The one-dimensional soft-Coulomb model of [He–He–H]²⁺

Three electrons on a continuous line repel by w(r) = 1/√(r² + 1), in atomic units. Fixed nuclei of charges 2, 2 and 1 at x = −3.5, −0.5 and 3.5 attract each with v(x) = −2/√((x + 3.5)² + 1) − 2/√((x + 0.5)² + 1) − 1/√((x − 3.5)² + 1). E is the lowest quartet, and E′ the second quartet. Nuclear repulsion is not included.

Bounds, including those on v and orbital energies, are rounded outwards (lower ones down, upper ones up). Gaps come from the printed numbers.

Cutting the line at ±14 with Neumann conditions can only lower E, and v ≥ −0.395 outside. With one, two or three electrons out there, their repulsion dropped and the rest bounded as below, the energy is at least −4.330 − 0.395 = −4.725, −2.495 − 2 × 0.395 = −3.285 or −3 × 0.395 = −1.185. So a lower bound for |x| < 14 holds on the whole line, up to −4.725.

At the nuclei, v(−3.5) = −2 − 2/√10 − 1/√50 = −2.774, v(−0.5) = −2/√10 − 2 − 1/√17 = −2.875 and v(3.5) = −2/√50 − 2/√17 − 1 = −1.768. Inside the cuts, orbitals 1 to 6 have energies of at least −2.495, −2.206, −1.670, −1.451, −1.170, −0.906. Dropping w gives E ≥ −2.495 − 2.206 − 1.670 = −6.371.

A preliminary trial state gives E ≤ −5.4. Bazley's inequality w ≥ P[P(w + c)⁻¹P]⁻¹P − c holds for any projection P and shift c > 0. If P keeps the orbital products with energy under the cutoff −5.4 + 3c, all others stay at or above −5.4, and a finite matrix gives the bound. Projected singly, the pairs in the orbitals (1,2,3), even or odd under exchange, would trade means for harmonic means:
pair | number | ⟨w⟩ | 1/⟨1/(w + 0.02)⟩ − 0.02
(1,2) odd | 1 | 0.552 − 0.163 ≈ 0.389 | 0.348
(1,3) odd | 1 | 0.451 − 0.057 ≈ 0.394 | 0.333
(2,3) odd | 1 | 0.428 − 0.073 ≈ 0.355 | 0.272
First order is about −6.371 + 0.389 + 0.394 + 0.355 ≈ −5.233. The cutoff −5.34 keeps six quartets and gives −5.429. The best trial state's main configurations in the first eight orbitals have these uncertified weights.
orbitals | energy | in that matrix's lowest state | in the best trial state
(1,2,3) | −2.495 − 2.206 − 1.670 = −6.371 | 0.5446 | 0.5341
(1,2,4) | −2.495 − 2.206 − 1.451 = −6.152 | 0.3942 | 0.3879
(1,2,5) | −2.495 − 2.206 − 1.170 = −5.871 | 0.0460 | 0.0509
(1,3,4) | −2.495 − 1.670 − 1.451 = −5.616 | 0.0129 | 0.0167
(2,3,4) | −2.206 − 1.670 − 1.451 = −5.327 | left out | 0.0050
(1,2,6) | −2.495 − 2.206 − 0.906 = −5.607 | 0.0022 | 0.0023
(1,3,5) | −2.495 − 1.670 − 1.170 = −5.335 | left out | 0.0007
all others | – | 0.0001 | 0.0024

Rayleigh–Ritz with walls at ±14 gives upper bounds, and gaps are relative to w's effect, 0.968.
c | cutoff | Neumann states | lower | upper | gap | time
0.02 | −5.34 | 6 | −5.429 | −5.393 | 3.7% | 50 ms
0.2 | −4.8 | 20 | −5.4088 | −5.4002 | 0.89% | 60 ms
0.5 | −3.9 | 70 | −5.4041 | −5.4022 | 0.20% | 70 ms
1 | −2.4 | 301 | −5.40311 | −5.40277 | 0.035% | 0.14 s
2 | 0.6 | 1457 | −5.402899 | −5.402857 | 0.0043% | 1.4 s
So −5.402899 ≤ E ≤ −5.402857. The trial state has ⟨Σw⟩ ≈ 0.832 and largest natural occupations 1.000, 0.998, 0.998, 0.002, with 1.03, 1.09 and 0.88 electrons nearest to x = −3.5, −0.5 and 3.5.

The same method encloses the other state.
state | bound without w (inside the cuts) | main orbitals and weight | lower | upper | minus E
second quartet | −6.152 | (1,2,4), 43% | −5.13001 | −5.12969 | [0.272847, 0.273209]

Moving the three nuclei gives:
spacings | nuclear repulsion | that plus E | E′ − E
2, 3 | 4w(2) + 2w(3) + 2w(5) = 2.8135 | [−3.11177, −3.11144] | [0.38009, 0.38181]
2.5, 3.5 | 4w(2.5) + 2w(3.5) + 2w(6) = 2.3638 | [−3.28434, −3.28414] | [0.32654, 0.32794]
3, 4 | 4w(3) + 2w(4) + 2w(7) = 2.03282503 | [−3.370074, −3.370031] | [0.272847, 0.273209]
3.5, 4.5 | 4w(3.5) + 2w(4.5) + 2w(8) = 1.7808 | [−3.41291, −3.41273] | [0.23036, 0.23137]
4.5, 5.5 | 4w(4.5) + 2w(5.5) + 2w(10) = 1.4245 | [−3.45191, −3.45187] | [0.19277, 0.19345]
The total falls at each step outwards.